Free energy of the four-level solid-on-solid model on the diamond lattice

The infinite diamond lattice has sites A and B in each cell (x,y,z). The bonds are A–B, A–B(−1,0,0), A–B(0,−1,0), A–B(0,0,−1) and their translates, where a bare letter means cell 0. Each site has a height h = 0 to 3, with steps gᵢⱼ = |hᵢ − hⱼ|, and eᵢ is 1 at either wall (h = 0 or 3) and 0 between them. The Boltzmann weight has a factor (3/5)^gᵢⱼ for each bond and (1/2)^eᵢ for each site. Z sums these weights on a box of N sites with free boundaries. Bound p = lim (ln Z)/N, which is −βf per site.

Bounds are rounded outwards (lower ones down, upper ones up). Gaps and percentages come from the printed numbers, unless stated otherwise.

Give the states 0, 1, 2, 3 independent probabilities (2/43, 26/43, 14/43, 1/43) on every site. By Gibbs–Bogoliubov, p is at least any state's entropy plus its mean log weight, here 0.8997 + 1.1769 ln(3/5) + (3/43) ln(1/2), so p ≥ 0.2501.

Order the sites by z, then y, then x, then letter, and write the weight as a product of one factor W per site, which depends on that site and on a few earlier ones, its shield. Summing over the last site turns its W into a number R(shield), and so on backwards, so each site multiplies Z by between min R and max R. Moving a positive factor from some sites in one W to their translates in another leaves p unchanged, and can make R more even. Each site is numbered 0, and its shield 1, 2, … is the first k of its list, but always includes those before the semicolon, with which it interacts.
A: B(−1,0,0), B(0,−1,0), B(0,0,−1); B(1,−1,0), B(0,1,−1), B(1,0,−1)
B: A; B(1,−1,0), B(0,1,−1), B(1,0,−1), B(−1,0,0), B(1,1,−1)
Shield states are listed up to reflecting the heights.

With nothing moved, only the sites that interact with site 0 matter.
A: W = (3/5)^(g₀₁ + g₀₂ + g₀₃) · (1/2)^e₀. The 32 sums run from R(003) = 0.1080 + 0.1296 + 0.0778 + 0.0233 = 0.3387 to R(111) = 0.108 + 1 + 0.216 + 0.023 = 1.347.
B: W = (3/5)^g₀₁ · (1/2)^e₀, so R(0) = 1/2 + 3/5 + 9/25 + 27/250 = 196/125, R(1) = 3/10 + 1 + 3/5 + 9/50 = 52/25.
Hence, rounding outwards, 0.3386 × 196/125 ≤ e^(2p) ≤ 1.348 × 52/25, and −0.317 ≤ p ≤ 0.516.

At k = 1, move factors from 1 of A to 0 of B; 2 of A to 0 of B; 3 of A to 0 of B and 1 of B to 0 of A.
A: W = (3/5)^(g₀₁ + g₀₂ + g₀₃) · (1/2)^e₀ · (4/3)^(e₁ + e₂ + e₃) · (2/3)^e₀. The 32 sums run from R(003) = 0.1707 + 0.3072 + 0.1843 + 0.0369 = 0.6991 to R(000) = 0.790 + 0.512 + 0.111 + 0.008 = 1.421.
B: W = (3/5)^g₀₁ · (1/2)^e₀ · (3/4)^(3e₀) · (3/2)^e₁, so R(0) = 0.3164 + 0.9000 + 0.5400 + 0.0683 ≈ 1.825, R(1) = 0.127 + 1 + 0.600 + 0.076 = 1.803.
Hence, rounding outwards, 0.6990 × 1.802 ≤ e^(2p) ≤ 1.421 × 1.825, and 0.115 ≤ p ≤ 0.477.

Next, arbitrary moved factors are optimized for each side separately, the lower one by a local search. The upper bound is then the Markov entropy decomposition, which replaces the entropy per site by that of a site given its shield. Gaps are relative to Δ = p + 0.2373, the gain over uniformly random states, which is 0.559 at the midpoint of the best bounds.
k | shield states | p ≥ | p ≤ | gap/Δ | time
1 | 34 | 0.283 | 0.434 | 27% | 0.2 s
2 | 40 | 0.284 | 0.376 | 16% | 0.2 s
3 | 64 | 0.287 | 0.375 | 16% | 0.2 s
4 | 256 | 0.308 | 0.337 | 5.2% | 0.5 s
5 | 1,024 | 0.309 | 0.336 | 4.8% | 1 s
6 | 4,096 | 0.314 | 0.330 | 2.9% | 13 s

Adding B(1,−1,0) for A and B(1,0,−1) for B at k = 4 divides the gap by 3.0, while adding B(0,1,−1) for B at k = 3 removes 4.3% of it. The Bethe approximation, 0.3199, is not excluded by the bounds. At k = 4, the upper bound is 0.516 with nothing moved, 0.434 with one-site factors and 0.337 with pairs, as with all factors. Leaving one site that doesn't interact with site 0 out of a k = 4 shield raises the unrounded upper bound by these shares of Δ: for A, B(1,−1,0) 1.2%; for B, B(1,−1,0) 6.8%, B(0,1,−1) 5.2%, B(1,0,−1) 5.2%.

The local distribution that attains the k = 6 upper bound has, uncertified, ⟨gᵢⱼ⟩ = 0.483 and ⟨eᵢ⟩ = 0.086, against 0.588 and 0.070 in the product state. With the weight (1/2)^(eᵢ) changed to w^(eᵢ), w = 3/8 gives p ≤ 0.309 and w = 2/3 gives p ≤ 0.360. As p is convex in ln w, with slope ⟨eᵢ⟩, chords to p ≥ 0.314 prove 0.01 ≤ ⟨eᵢ⟩ ≤ 0.16, averaged over sites.